Slowest relaxation of a stirred mixture of 3 species

N particles react by
2A ⇌ A + B, k = 9 forward, 6 back
2B ⇌ 2C, k = 4 forward, 9 back
at rates k·nn′/N, or k·n(n − 1)/N for like reactants. Bound the master equation's least nonzero decay rate Δ, over all compositions, as N → ∞.

All bounds are rounded outwards (lower ones down, upper ones up). The percentage width comes from the printed bounds.

Write dp/dt = −Hp/N. Detailed balance holds at A:B:C = 2:3:2, so H is similar to a sum of positive terms hᵢⱼ, one for each pair of particles. Two particles: H = [[18,−6], [−18,6]] on AA,AB; H = [[8,−18], [−8,18]] on BB,CC; and H = 0 on any other pair. So a pair term has norm 26.

Upper bounds. The fractions obey a′ = −9a² + 6ab, b′ = 9a² − 6ab − 8b² + 18c², c′ = 8b² − 18c². Near an equilibrium, linear observables are eigenfunctions up to an error of order 1/√N, so each nonzero eigenvalue x of the linearized dynamics is at least Δ. Among the species present, its matrix is minus the Jacobian. For absent species it is instead minus the rate matrix of one such particle in that background, which counts as lost when a reaction leaves two of them. For example, by composition A:B:C,
0:3:2 has [[18,0,0], [0,48,−72], [0,−48,72]]/5, x(5x − 18)(x − 24) = 0, so Δ ≤ 18/5.
2:3:2 has [[18,−12,0], [−18,60,−72], [0,−48,72]]/7, x(7x − 24)(x − 18) = 0, so Δ ≤ 24/7.

Lower bounds. H² sums products of pair terms that coincide (≥ 0), share one particle (T) or are disjoint (R ≥ 0). If T + tR ≥ κH for n particles and some fixed t, averaging over the n-subsets of N particles gives T + tR(n − 3)/(N − 3) ≥ κH(N − 2)/(n − 2). For large N the left side is at most H², so Δ ≥ κ/(n − 2). For n = 3, κ is the least generalized eigenvalue away from the zero mode. On the classes of connected states on which H acts:
AAA,AAB,ABB,ACC: H = [[54,−12,0,0], [−54,30,−12,0], [0,−18,20,−18], [0,0,−8,18]], T = [[2268,−720,144,0], [−3240,1044,−312,216], [972,−468,264,−216], [0,144,−96,0]], κ³ − 48κ² − 60κ + 4032 = 0, κ = −8.957
AAC,ABC: H = [[18,−6], [−18,6]], T = [[0,0], [0,0]], κ = 0
BBB,BCC: H = [[24,−18], [−24,18]], T = [[384,−288], [−384,288]], κ = 16
BBC,CCC: H = [[8,−54], [−8,54]], T = [[288,−1944], [−288,1944]], κ = 36
That proves nothing.
For n = 4, t = 1, κ is the least generalized eigenvalue away from the zero mode. On the classes of connected states on which H acts:
AAAA,AAAB,AABB,AACC,ABBB,ABCC: H = [[108,−18,0,0,0,0], [−108,72,−24,0,0,0], [0,−54,50,−18,−18,0], [0,0,−8,36,0,−6], [0,0,−18,0,42,−18], [0,0,0,−18,−24,24]], T + R = [[11016,−2808,432,0,0,0], [−16848,6696,−2352,432,432,0], [5832,−5292,3048,−1080,−1224,432], [0,432,−480,648,288,−216], [0,972,−1224,648,1464,−720], [0,0,576,−648,−960,504]], κ = −6.973
AAAC,AABC,ABBC,ACCC: H = [[54,−12,0,0], [−54,30,−12,0], [0,−18,20,−54], [0,0,−8,54]], T + R = [[2268,−720,144,0], [−3240,1044,−312,648], [972,−468,552,−2592], [0,144,−384,1944]], κ³ − 84κ² + 1668κ + 2736 = 0, κ = −1.522
BBBB,BBCC,CCCC: H = [[48,−18,0], [−48,26,−108], [0,−8,108]], T + R = [[1920,−864,1944], [−2304,1728,−11664], [384,−864,9720]], κ² − 130κ + 3456 = 0, κ = 65 − √769
BBBC,BCCC: H = [[24,−54], [−24,54]], T + R = [[1248,−2808], [−1248,2808]], κ = 52
That proves nothing.

Lower bounds on Δ as n grows. Knabe's version uses only the n-particle gap ε and the pair term's norm, and the other columns are κ/(n − 2):
n | largest matrix | gap ε of H ≥ | Knabe (ε − 26)/(n − 2) | t = 0 | t = 1 | t = 100 | seconds
3 | 4 | 16.03 | none | fails (≈ −9.0) | fails (≈ −9.0) | fails (≈ −9.0) | 0.01
4 | 6 | 17.68 | none | fails (≈ −4.6) | fails (≈ −3.5) | fails (≈ −2.7) | 0.01
5 | 9 | 19.78 | none | fails (≈ −2.5) | fails (≈ −1.5) | fails (≈ −0.58) | 0.02
7 | 16 | 22.95 | none | fails (≈ −0.68) | fails (≈ −0.24) | 0.744 | 0.02
10 | 30 | 26.55 | 0.0687 | fails (≈ −0.092) | 0.310 | 1.70 | 0.03
15 | 64 | 34.09 | 0.622 | 0.0816 | 0.772 | 2.62 | 0.06
25 | 169 | 57.08 | 1.35 | 0.181 | 1.43 | 3.29 | 0.2

So 3.29 ≤ Δ ≤ 24/7, a width of 4.0% of the upper bound. A worst state (uncertified) at n = 25, t = 100 has mean composition 22:47:31%, against 29:43:29% (100% in all before rounding) for the best equilibrium above.